Weighted clusters for the spin-1/2 ring-exchange model on a planar tiling (4³; 4⁴; 4⁵), J = (1, 0.5, 0.6), K = −0.2

Spins 1/2 sit on an infinite planar tiling with the polygons (4³; 4⁴; 4⁵) around its vertices. Its 2D cell has five sites (A1, A2, B, C1, C2), and B(1,0) is B shifted by (1,0) cells. Each cell's ten bonds form three symmetry classes:
class 1, J₁ = 1: A1–B, A1–B(1,0), A2–B(0,1), A2–B(1,1) (making one-dimensional strands)
class 2, J₂ = 0.5: A1–C2, A1–C2(−1,0), A2–C1, A2–C1(1,0) (making chains)
class 3, J₃ = 0.6: A1–C1, A2–C2 (making dimers)
H = Σ J Sᵢ·Sⱼ + K Σ R counts each bond once, with K = −0.2 and ħ = 1. Each cell has a term R on the rings A1–C1–A2(−1,0)–C2(−1,0) and A1–C1–A2–C2. It is the cyclic permutation of the four spins plus its inverse. Bound the ground-state energy per site, e.

Bounds are rounded outwards (lower ones down, upper ones up). Unless stated otherwise, gaps and percentages come from the printed numbers.

Let c₁, c₂, c₃ be the means of ⟨S·S⟩ over each class and r that of ⟨R⟩ over the rings. Then e = 0.8 c₁ + 0.4 c₂ + 0.24 c₃ − 0.08 r. One bond has S·S = −3/4, 1/4 at total spin 0, 1, with levels −0.75, 0.25 in class 1; −0.375, 0.125 in class 2; −0.45, 0.15 in class 3. R lies between −2 and 2. Term by term, e ≥ −(4/5) × 0.75 − (4/5) × 0.375 − (2/5) × 0.45 − (2/5) × 0.4 = −1.2400.

Any state bounds e from above. These repeat a unit along the given cell vectors, perhaps with commuting or disjoint gates on top, so that interval arithmetic can evaluate them on the infinite lattice.
optimized unit | repeated by | e ≤
five unentangled spins | (1,0) (0,1) | −0.36 + 10⁻⁶
one 15-site cluster | (3,0) (1,−1) | −0.4411
one 10-site cluster joined by one 4-site and two 3-site gates | (2,0) (1,−1) | −0.4880

For Anderson's cluster bound, spread one cell's total couplings, 4 for c₁, 2 for c₂, 1.2 for c₃ and −0.4 for r, over the matching terms in a cluster, to make an operator W. Averaged over its symmetry copies, ⟨W⟩ = 5e in the ground state, so e ≥ λ/5 for its lowest eigenvalue λ. The weights can be tuned, and other terms added with weights that cancel over equivalent places, since neither changes that average. These are six of 48 clusters tried with tuned weights, each the best trade-off of bound and simplicity in its size range, except V, picked as a weaker contrast:
I, a class-2 bond with five of its six neighbours: A1, C2, C1, A2, B(1,0), C2(−1,0), B
II, A1 with its five neighbours and three further sites: A1, C1, A2, A2(−1,0), B(0,1), C2, C2(−1,0), B, B(1,0)
III, A1 with its five neighbours and five further sites: A1, C1, B, B(1,0), A2(0,−1), C2, C2(−1,0), A2, A2(−1,0), A1(1,0), A1(−1,0)
IV, C1 with its three neighbours and nine further sites: C1, A1, A2, A2(−1,0), B(0,1), C2, C2(−1,0), C1(1,0), C1(−1,0), B(1,1), B(−1,1), A1(1,0), A1(−1,0)
V, B with its four neighbours and eight further sites: B, A1, A1(−1,0), A2(0,−1), A2(−1,−1), C1(0,−1), C2(−1,0), A1(0,−1), A2(−1,0), C1, C1(−1,0), C2(0,−1), C2(−1,−1)
VI, a class-1 square with six of its ten neighbours and six further sites: A1, B, A2(0,−1), B(1,0), C1, C2(0,−1), A2, A1(0,−1), A2(−1,0), A1(1,−1), B(0,1), B(1,−1), C2, C1(0,−1), C2(−1,0), C1(1,−1)

The table has certified lower bounds on e, with the number of free weights in brackets. The gap is from a row's best bound to the best trial state's energy, relative to 0.4680, that state's depth below the infinite-temperature energy −0.02.
cluster | sites | bonds by class | equal weights | tuned weights | added pair terms | added four-site terms | gap | seconds
I | 7 | 2+3+2 | −0.6242 | −0.5601 (4) | −0.5536 (8) | −0.5482 (28) | 13% | 0.1
II | 9 | 4+4+3 | −0.5987 | −0.5462 (3) | −0.5424 (6) | −0.5414 (24) | 11% | 0.3
III | 11 | 6+6+3 | −0.6471 | −0.5447 (5) | −0.5439 (8) | −0.5408 (31) | 11% | 1
IV | 13 | 4+8+5 | −0.5943 | −0.5370 (7) | −0.5347 (19) | not run | 10% | 2
V | 13 | 4+8+6 | −0.6131 | −0.6104 (2) | none free | not run | 26% | 0.3
VI | 16 | 8+8+6 | −0.5945 | −0.5367 (3) | −0.5352 (6) | not run | 10% | 16
On IV, tuned weights close 54% of the gap from −0.5943 and added pair terms 2.2%. The 11 sites of III beat the 13 of V by 0.0696.

Number the sites of IV from 1 to 13. Each row's terms share its weight evenly.
for | terms | equal weight | mean in a ground state of that W | tuned weight
c₁ | 3–5, 4–5 | 2 | −0.363 | 2.23
c₁ | 3–10, 4–11 | 2 | −0.466 | 1.77
c₂ | 1–3, 1–4 | 0.5 | −0.220 | 1.09
c₂ | 2–6, 2–7 | 0.5 | −0.331 | −0.06
c₂ | 3–8, 4–9 | 0.5 | −0.214 | 1.05
c₂ | 6–12, 7–13 | 0.5 | −0.393 | −0.08
c₃ | 1–2 | 0.24 | −0.488 | −0.09
c₃ | 3–6, 4–7 | 0.48 | −0.270 | 1.39
c₃ | 8–12, 9–13 | 0.48 | −0.570 | −0.1
r | 2–1–3–6, 2–1–4–7 | −0.2 | 0.482 | −0.21
r | 12–8–3–6, 13–9–4–7 | −0.2 | 0.586 | −0.19
Equal weights let c₁ be −0.466 on 3–10 but −0.363 on the equivalent 3–5. Tuning gives these two terms the weights 0.89 and 1.1, and both means become −0.363 in a mixture of the tuned W's lowest states. For total Sᶻ = 5/2, 7/2, 9/2, 11/2, 13/2, W's lowest levels are −2.6848, −2.6848, −2.6848, −1.2103, 1.0000, and no other sector goes below the least of them. With these rounded weights, interval Cholesky factorization proves W ≥ −2.6848, so e ≥ −0.5370.

That optimum still tells apart operators that the lattice makes equivalent. Added terms equalize the sets (a), (b) and (c) in turn, each the best of up to four tried, using four of the twelve further free weights.
set | added terms | mean just before its turn | weight
(a) | S·S on 1–12, 1–13 | −0.194 | −0.07
(a) | S·S on 2–8, 2–9 | −0.185 | 0.06
(a) | S·S on 3–7, 4–6 | −0.153 | 0.01
(b) | S·S on 5–6, 5–7 | 0.211 | −0.48
(b) | S·S on 6–10, 7–11 | 0.227 | 0.48
(c) | S·S on 1–6, 1–7 | 0.226 | −0.49
(c) | S·S on 6–8, 7–9 | 0.234 | 0.49
The eleven earlier weights are now 2.26, 1.74, 1.09, −0.13, 1.07, −0.03, −0.07, 1.37, −0.1, −0.2, −0.2. With this rounding, W ≥ −2.6765, so e ≥ −0.5353, a gain of 0.0017. With unrounded weights, the three steps bring 13.3%, 52.4% and 34.3% of the gain. The table's −0.5347 comes from a separate certificate, with all 19 free weights tuned to seven decimals.

The best lower bound is the table's entry for IV with added pair terms, whose certificate isn't printed. So −0.5347 ≤ e ≤ −0.4880, which is 0.1280 to 0.1747 below the unentangled state's −0.36. Diagonalizing 20 sites with periods (3,−1) (1,1) gives an uncertified −0.5139.
uncertified mean | optimum of cluster IV | best trial state | difference × coefficient in e
c₁ | −0.3556 | −0.3012 | 0.0435
c₂ | −0.2825 | −0.2670 | 0.0062
c₃ | −0.3668 | −0.4192 | −0.0126
r | 0.6142 | 0.4952 | 0.0095
The last column adds up to 0.0466, which differs from cluster IV's gap of 0.0467 owing to rounding.

Retuning cluster IV, without added terms, at other values of K gives these bounds, beside its uncertified means:
K | e ≥ | c₁ | c₂ | c₃ | r
−0.8 | −0.7960 | −0.33 | −0.001 | −0.13 | 1.56
−0.6 | −0.6846 | −0.28 | −0.18 | −0.38 | 1.25
−0.4 | −0.5984 | −0.30 | −0.26 | −0.42 | 0.94
0 | −0.5102 | −0.40 | −0.29 | −0.31 | 0.08
0.2 | −0.5252 | −0.40 | −0.27 | −0.27 | −0.44
0.6 | −0.6765 | −0.32 | −0.15 | −0.19 | −1.30
Used as a trial state at another K, the original ground state has energy e + (0.4 r)(K + 0.2), which can't be below that row's bound. Since e ≤ −0.4880, K = 0.2 gives r ≥ (−0.5252 + 0.4880)/0.16 ≥ −0.233 and K = −0.6 gives r ≤ (−0.6846 + 0.4880)/(−0.16) ≤ 1.229.